Choosing moments to bound the energy of the dication of anthracene in the Hubbard model

The neutral parent is C₁₄H₁₀, with the SMILES c1ccc2cc3ccccc3cc2c1. Its 14 carbons, numbered in that order, have one π orbital each, and the 16 bonds are 1–2–…–14, 1–14, 4–13 and 6–11. The Hamiltonian is H = −t Σ hᵢⱼ + U Σ nᵢ↑nᵢ↓, where hᵢⱼ = Σσ (c†ᵢσ cⱼσ + h.c.) hops along a bond. Here t = 1 and U = 3, so energies are in units of t.

E₀ is the lowest energy of this finite lattice model with 12 π electrons. Which of eight families of constraints raise a lower bound on it most cheaply?

Bounds are rounded outwards (lower ones down, upper ones up), and in the table of candidates, shares between 1.5% and 2% are rounded down. Unless stated otherwise, gaps and percentages come from the printed numbers.

The Hückel levels are ±2.4142, ±2, ±1.4142 (twice), ±1 (twice) and ±0.4142, so 12 free electrons close a shell below a gap of 0.5858, at a total of −18.49. With the interaction, the best determinant found, which breaks spin symmetry with |n↑ − n↓| up to 0.49, gives E₀ ≤ −10.7837, and a matrix-product state of bond dimension 200 gives E₀ ≤ −12.4529. Their difference, 1.6692, serves as the correlation energy.

A ground state makes the matrix ⟨A†B⟩ positive semidefinite for A, B in any list of operators, and has ⟨A†(Σnᵢ − 12)⟩ = 0, so the least ⟨H⟩ under these conditions is a lower bound. The first list has 1, cᵢσ, nᵢ, nᵢ↑nᵢ↓, cᵢ↑cᵢ↓, the spins Sᵢ and their adjoints. Averaging over spin rotations and the four permutations of the atoms that preserve H leaves 194 unknown moments, and the bound is −18.4853, which up to rounding is no better than dropping the interaction. No state has the optimal moments found. They make atom 4 empty, single and double with probabilities p₀ = 0.017, p₁ = 0.983 and p₂ = 0.000, for which Cauchy–Schwarz limits √(⟨h₃₄⟩² + ⟨h₄₅⟩² + ⟨h₄,₁₃⟩²) to √(8p₁)(√p₀ + √p₂) = 0.37, yet they have √(1.184² + 1.052² + 1.003²) = 1.87.

At atom 4 the equations of motion are
  [c₄↑, H] = −c₃↑ − c₅↑ − c₁₃↑ + 3n₄↓c₄↑,
  [n₄↓c₄↑, H] = 3n₄↓c₄↑ − (n₄↓c₃↑ − S⁻₄c₃↓ + c†₃↓c₄↑c₄↓) − (n₄↓c₅↑ − S⁻₄c₅↓ + c†₅↓c₄↑c₄↓) − (n₄↓c₁₃↑ − S⁻₄c₁₃↓ + c†₁₃↓c₄↑c₄↓).
They suggest some of these eight candidates, each taken together with adjoints, spin-rotated images and i ↔ j:
- Hubbard operators: nᵢ↓cᵢ↑ on the 14 atoms
- bond hops: c†ᵢσ cⱼσ′ on the 16 bonds
- spin-dressed electrons: Sᶻᵢcⱼ↑ + S⁻ᵢcⱼ↓ on the 16 bonds
- charge-dressed electrons: nᵢcⱼ↑ on the 16 bonds
- spin-3/2 operators: S⁺ᵢcⱼ↓ on the 16 bonds
- distant spin dressings: Sᶻᵢcₖ↑ + S⁻ᵢcₖ↓ on the 22 pairs i, k two bonds apart
- three-site density matrices: ρ ⪰ 0 on the 22 connected triples
- stationarity conditions: ⟨[H, A†B]⟩ = 0, true of any eigenstate, for A and B of the form cᵢ↑ or nᵢ↓cᵢ↑

Each round tries every candidate left. The table gives the share of the remaining gap that it closes, and in brackets the moments that it adds. Of those that close at least 2% and a third of the round's largest share, the best per added moment is kept. A row ends when its family is kept. Nothing tried in round 6 reaches 2%, so we stop there. Figures for sets whose bounds aren't printed use unrounded values.

candidate | round 1 | round 2 | round 3 | round 4 | round 5 | round 6
Hubbard operators | 78% (74)
bond hops | 64% (294) | 1.9% (286) | <0.1% (269) | 0.4% (235) | 0.4% (220) | 0.1% (220)
spin-dressed electrons | 0% (235) | 52% (318)
charge-dressed electrons | 30% (235) | 15% (318) | 8% (519) | 7% (452) | 8% (723)
spin-3/2 operators | 0% (158) | 0% (148) | 0.3% (108) | 0% (108) | 0% (84) | 0% (84)
distant spin dressings | 0% (384) | 22% (484) | 20% (777) | 17% (755)
three-site density matrices | 66% (412) | 29% (382) | 12% (320)
stationarity conditions | 0% (82) | 0.3% (62) | 0.2% (62) | 1.9% (53) | 1% (53) | 1% (53)

round | added | moments | largest block | seconds for the kept set | E₀ ≥ | gap/correlation energy
1 | Hubbard operators | 268 | 8 | 0.1 | −13.7885 | 80%
2 | spin-dressed electrons | 586 | 16 | 0.6 | −13.0918 | 38%
3 | three-site density matrices | 906 | 16 | 2.1 | −13.0163 | 34%
4 | distant spin dressings | 1661 | 27 | 8.7 | −12.9178 | 28%
5 | charge-dressed electrons | 2384 | 35 | 24 | −12.8786 | 26%

The spin-dressed electrons work together with the Hubbard operators: they raise the bound by under 0.001 in round 1, but by 0.6967 in round 2. Once the Hubbard operators are in, the gain from three-site density matrices falls from 3.954 to 0.381. Leaving one family out of the final set multiplies its gap by 2.2 (Hubbard operators), 1.56 (spin-dressed electrons), 1.11 (three-site density matrices), 1.23 (distant spin dressings) and 1.09 (charge-dressed electrons).

Here are some uncertified moments of the optima found, beside the symmetry-averaged trial state's. Spin correlations are left out where the energy needn't fix them yet.

moment | round 1 | round 2 | round 5 | trial state
⟨n₁⟩ | 0.857 | 0.871 | 0.874 | 0.886
⟨n₃⟩ | 0.853 | 0.848 | 0.845 | 0.829
⟨n₄⟩ | 0.867 | 0.878 | 0.879 | 0.908
⟨n₅⟩ | 0.846 | 0.806 | 0.803 | 0.753
⟨n₁↑n₁↓⟩ | 0.068 | 0.085 | 0.091 | 0.106
⟨n₃↑n₃↓⟩ | 0.059 | 0.073 | 0.078 | 0.086
⟨n₄↑n₄↓⟩ | 0.087 | 0.106 | 0.110 | 0.135
⟨n₅↑n₅↓⟩ | 0.052 | 0.059 | 0.063 | 0.066
⟨h₁₂⟩ | 1.101 | 1.143 | 1.139 | 1.221
⟨h₁,₁₄⟩ | 1.155 | 1.106 | 1.106 | 1.058
⟨h₃₄⟩ | 0.999 | 1.023 | 1.024 | 1.057
⟨h₄₅⟩ | 1.033 | 1.026 | 1.023 | 1.017
⟨h₄,₁₃⟩ | 0.854 | 0.856 | 0.854 | 0.903
⟨S₁·S₂⟩ | – | −0.282 | −0.255 | −0.280
⟨S₁·S₁₄⟩ | – | −0.257 | −0.233 | −0.198
⟨S₃·S₄⟩ | – | −0.220 | −0.193 | −0.189
⟨S₄·S₅⟩ | – | −0.213 | −0.193 | −0.162

The mean occupations per one-electron orbital, each rounded on its own, are:

level | round 1 | round 2 | round 5 | trial state
−2.4142 | 1.934 | 1.949 | 1.917 | 1.922
−2.0000 | 1.899 | 1.935 | 1.908 | 1.909
−1.4142 | 1.791 | 1.854 | 1.857 | 1.868
−1.0000 | 1.558 | 1.643 | 1.685 | 1.848
−0.4142 | 0.972 | 0.544 | 0.563 | 0.169
0.4142 | 0.236 | 0.129 | 0.091 | 0.094
1.0000 | 0.096 | 0.086 | 0.074 | 0.088
1.4142 | 0.032 | 0.075 | 0.075 | 0.084
2.0000 | 0.002 | 0.069 | 0.072 | 0.071
2.4142 | 0.003 | 0.058 | 0.065 | 0.057

With the multipliers checked in interval arithmetic, the families kept give −12.8786 ≤ E₀ ≤ −12.4529. For other values of U, here is the bracket with the first list and Hubbard operators, and the share of it that one more family closes.

U | 1 | 2 | 4 | 8 | 16
E₀ ≤ | −16.071 | −14.068 | −11.169 | −8.303 | −6.401
E₀ ≥ | −16.345 | −14.883 | −12.941 | −10.942 | −9.425
bond hops | 0.2% | 2% | 1% | 0% | 0%
spin-dressed electrons | 56% | 55% | 50% | 48% | 50%
charge-dressed electrons | 21% | 17% | 14% | 17% | 28%
spin-3/2 operators | 0% | 0% | 0% | 0% | 0%
distant spin dressings | 28% | 23% | 23% | 25% | 25%
three-site density matrices | 13% | 23% | 33% | 47% | 63%
stationarity conditions | 0.2% | 0.3% | 0.3% | 0.3% | 0.2%